From density inequalities to an energy bound: the arsenic atom

The arsenic atom has 33 electrons and a fixed nucleus, with H = Σᵢ(−½∇ᵢ² − 33/rᵢ) + W (continuum, nonrelativistic, atomic units), where W sums 1/rᵢⱼ over 528 pairs. A state with density ρ has kinetic energy T ≥ K∫ρ^(5/3) with K = 2.235 (Lieb–Thirring, with Frank, Hundertmark, Jex and Nam's constant), and ⟨W⟩ ≥ D(ρ) − C∫ρ^(4/3) with C = 1.68 (Lieb–Oxford), where D is the Hartree energy. Use them to bound As's lowest energy E.

Bounds are rounded outwards (lower ones down, upper ones up). Gaps and percentages come from the printed numbers.

The Hartree–Fock determinant [Ar] 3d¹⁰ 4s² 4p³ ⁴S° gives E ≤ −2234. It has T = 2234 against K∫ρ^(5/3) = 1634, and a repulsion 82 below its Hartree energy against the allowance C∫ρ^(4/3) = 175 (ρ spherically averaged). So Lieb–Thirring gives away 600, or 27% of T, and Lieb–Oxford 93.

Without W, Lieb–Thirring gives E ≥ −1.471 × 33² × 33^(1/3) ≥ −5139, where the exact shells give −33²(2/2 + 8/8 + 18/18 + 5/32) ≥ −3438. To keep W, use D(ρ) ≥ ∫Vρ − D(σ), which drops D(ρ − σ) ≥ 0. Here σ is a sum of Gaussians of charges q and radii a, with the potential V = Σq erf(r/a)/r. Then E ≥ 33μ − D(σ) + ∫min[Kρ^(5/3) − Cρ^(4/3) − (33/r − V + μ)ρ], minimized over ρ at each point. With (q, a) = (0.88, 0.015), (4.9, 0.074), (12.7, 0.24), (14, 0.76) and μ = −0.55, E ≥ −3680. That is still 242 below the bare shells.

Instead, apply Lieb–Thirring only to a share ε of T, just to tame the concave term, and keep the rest exact. As f(ρ) = εKρ^(5/3) − Cρ^(4/3) ≥ −C²ρ/(4εK), that costs about εT + 33C²/(4εK) = 2234ε + 10.4/ε, which suggests ε ≈ 0.068. The full bound is best at ε = 0.065, which leaves 33 electrons in h = −0.4675∇² − 33/r + V − C²/(0.26K), a shift of about 4.86. Then (q, a) = (1.5, 0.028), (7.1, 0.13), (17.3, 0.49), (6.6, 1.7) gives D(σ) ≤ 974.49 (the unrounded sum of self-energies near 32.1, 155, 244, 10.2 and cross terms near 90.4, 59.7, 6.57, 273, 31.0, 72.8) and, per electron, the lower bounds 1s² −447.23, 2s² −58.95, 2p⁶ −52.80, 3s² −11.16, 3p⁶ −9.20, 3d¹⁰ −5.83, 4s² −5.21, 4p³ −4.93, so E ≥ −1490.19 − 974.49 ≥ −2465.

A better line under f is a tangent to its convex envelope g, taken at the local value of σ: f(ρ) ≥ g(σ) + g′(σ)(ρ − σ). For ε = 0.095, g = f above ρ = (C/(2εK))³ = 62, where the determinant has about 8.1 electrons. Now h = −0.4525∇² − 33/r + V + g′(σ), with (q, a) = (0.2, 0.014), (1.3, 0.033), (7, 0.13), (17.6, 0.48), (6.4, 1.7). The tables give its terms at a few radii (adding V's parts as rounded), and then its filled levels beside the unscreened ones.

r | σ | V | g′(σ)
0.03 | 3550 | 7 + 35 + 60 + 41 + 4 = 147 | 48.2
0.1 | 345 | 2 + 13 + 51 + 41 + 4 = 111 | 1.70
0.3 | 22.3 | 0.7 + 4.3 + 23.3 + 36.6 + 4.2 = 69.1 | −3.32
1 | 0.538 | 0.2 + 1.3 + 7.0 + 17.5 + 3.8 = 29.8 | −3.32
3 | 0.0104 | 0.07 + 0.43 + 2.33 + 5.87 + 2.11 = 10.81 | −3.32

subshell | electrons | −33²/(1.81n²) | determinant's orbital energy | level ≥
1s | 2 | −602 | −433 | −417.13
2s | 2 | −150 | −56.3 | −55.75
2p | 6 | −150 | −50.2 | −50.81
3s | 2 | −66.9 | −8.03 | −9.38
3p | 6 | −66.9 | −5.88 | −7.63
3d | 10 | −66.9 | −2.11 | −4.43
4s | 2 | −37.6 | −0.686 | −3.68
4p | 3 | −37.6 | −0.369 | −3.41

With D(σ) ≤ 985.28 (the unrounded sum of self-energies near 1.14, 20.4, 150, 257, 9.61 and cross terms near 8.18, 12.1, 8.27, 0.850, 76.6, 53.7, 5.52, 280, 29.6, 72.0) and ∫[σg′(σ) − g(σ)] ≤ 60.35, E ≥ −1377.05 − 985.28 − 60.35 ≥ −2423. Other shares, with σ refitted, give:

ε | constant shift: E ≥ | tangent: E ≥ | gain
0.02 | −2720 | −2720 | none
0.05 | −2477 | −2462 | 15
0.2 | −2746 | −2471 | 275
0.4 | −3617 | −2621 | 996

Evaluating each step in the determinant splits the gap (uncertified):

step | constant, ε = 0.065 | tangent, ε = 0.095
Lieb–Oxford | 93 | 93
Lieb–Thirring on εT | 39 | 57
replacing f by a line | 92 | 34
D(ρ − σ) | 1 | 1
the rest (orbital relaxation, mesh and rounding) | 6 | 4

The pointwise, constant and tangent bounds miss the determinant by 65%, 10% and 8.5% of its energy. In the last, Lieb–Oxford causes 49% of the gap. The bound −2423 closes 84% of the bare shells' gap. Onsager's smearing, which needs no share of T, gives the best bound, E ≥ −2310. The pointwise, constant and tangent bounds took 0.7, 1 and 9 seconds, but the constant one started from the σ of Onsager's bound, which took 5.